One qubit and two modes with anisotropic and longitudinal coupling

With Pauli matrices X, Y, Z and untruncated oscillators a and b, in units of a's quantum,
H = 1.5Z + a†a + b†b + [(X − 0.5iY)a† + h.c.] + Z(b + b†).
Bound the ground energy E from below, by sums of squares and by constraints on the ground state's moments.

Bounds are rounded outwards (lower ones down, upper ones up). Gaps and percentages come from the printed numbers, unless stated otherwise.

H is real and commutes with Z(−1)^(a†a). A Ritz state with up to 12 quanta gives E ≤ −2.54924962, which is S ≈ 1.05 below the uncoupled level at −1.500. Dropping the squares A†A with A = X − 0.5iY + a and A†A with A = Z + b leaves −2.25 + 0.5Z, so E ≥ −2.7500, a gap of 0.19 S.

Any other squares A†A may be dropped too, if what remains acts on the qubit alone. Letting A combine a, a†, b, b† and qubit operators of the same symmetry gives −2.6492, closing 50% of that gap. Further terms in A, the best pair first, with the runners-up in brackets:
iYb and iYb†: −2.5632, 93% closed (in their place, the pair with iYa would reach about −2.5632 and that with Xb −2.5893).
Xb and Xb†: −2.54979, 99.7% closed (in their place, the pair with Za would reach about −2.56119 and that with Xa −2.56225).

Pruned and rounded, such a certificate is H = R + Σ Qᵢⱼvᵢ†vⱼ, with Q positive semidefinite and given by its lower triangle:
v = (X, iY, a, a†, Xb, Xb†, iYb, iYb†),
Q = [1.948; −0.646, 0.357; 0.776, −0.531, 0.96; 0.224, −0.031, 0, 0.04; −0.595, 0.171, −0.06, −0.083, 0.319; 0.422, −0.106, 0.083, 0.06, −0.155, 0.103; −0.623, 0.051, −0.059, −0.113, 0.104, −0.155, 0.471; −0.442, 0.122, −0.113, −0.059, 0.155, −0.104, 0.155, 0.107].
Expanding reproduces H's terms with oscillators, for example:
Xa: 0.776 + 0.224 = 1
iYa: 0.531 − 0.031 = 0.5
Zb: 0.623 + 0.442 − 0.171 + 0.106 = 1
a†a: 0.96 + 0.04 = 1
b†b: 0.319 + 0.103 + 0.471 + 0.107 = 1
b: −0.595 + 0.422 + 0.051 + 0.122 = 0
b²: −0.155 + 0.155 = 0
Xab: 0.083 − 0.083 = 0
Xb†a: −0.06 + 0.06 = 0
iYab: 0.113 − 0.113 = 0
What remains is R = −2.555, so E ≥ −2.555. This short version closes 97% of the first gap.

Allowing every A that is linear in the oscillators is the same as minimizing ⟨H⟩ over moments of degree 2 with all ⟨A†A⟩ ≥ 0, and gives −2.54978. An eigenstate also has ⟨[H, O]⟩ = 0, which that optimum violates. For example, with shares from unrounded bounds:
[H, Xa] = −1 − 0.5Z − Xa + 3iYa + Za² − Za†a + 2i(Yab + Yb†a) has the mean 0.0046. Imposed alone, it closes under 1% of what is left.
[H, iYa] = −0.5 − Z + 3Xa − iYa − 2(Za² + Za†a − Xab − Xb†a) has the mean −0.0015. Imposed alone, it closes under 1% of what is left.
[H, Zb] = −1 − Zb − Xab + Xa†b − 2i(Yab + Ya†b) has the mean 4.2e-4. Imposed alone, it closes under 1% of what is left.
A ground state has ⟨O†[H, O]⟩ ≥ 0 as well, since O cannot lower its energy. The cases that limit the fourth moments are
O = a²: ⟨2Xa†²a − iYa†²a + 2a†²a²⟩ ≤ 0.
O = ab: ⟨Za†b†a + Xa†b†b − 0.5iYa†b†b + 2a†b†ab⟩ ≤ 0.
O = b²: ⟨2Zb†²b + 2b†²b²⟩ ≤ 0.

In the table O runs over the products whose commutator fits the degree, and ⟨Oᵢ†[H, Oⱼ]⟩ is a positive matrix.
constraints | moments | lower bound | gap/S | time
degree 2: squares | 17 | −2.54978 | 5.1e-4 | 20 ms
and [H, O] | 17 | −2.54952 | 2.6e-4 | 20 ms
and O†[H, O] | 17 | −2.54952 | 2.6e-4 | 30 ms
degree 4: squares alone | 75 | −2.54978 | 5.1e-4 | 30 ms
and O†[H, O] for O = a², ab, b² | 75 | −2.549293 | 4.1e-5 | 30 ms
and [H, O] | 75 | −2.549261 | 1.1e-5 | 30 ms
and O†[H, O] | 75 | −2.54924965 | 2.9e-8 | 50 ms
Squares of degree 4 alone gain nothing, as their quartic terms cannot cancel. The solver's residuals are bounded with the ground state's ‖aᵏψ‖ ≤ 1.5ᵏ and ‖bᵏψ‖ ≤ 1, which follow from taking those powers for O. Maximizing ⟨H⟩ under the last row's constraints gives E ≤ −2.5492471 with no trial state.

With ⟨H⟩ held below the Ritz bound, the sixth row encloses these moments of the equal mixture of ground states:
moment | first row's optimum (uncertified) | proved
⟨Z⟩ | −0.977 | [−0.9783, −0.9781]
⟨Xa⟩ | −0.118 | [−0.1158, −0.1156]
⟨iYa⟩ | 0.084 | [0.0833, 0.0834]
⟨Zb⟩ | −0.963 | [−0.9643, −0.9641]
⟨a²⟩ | 0.160 | [0.1573, 0.1575]
⟨a†a⟩ | 0.037 | [0.0356, 0.0358]
⟨b†b⟩ | 0.957 | [0.9587, 0.9590]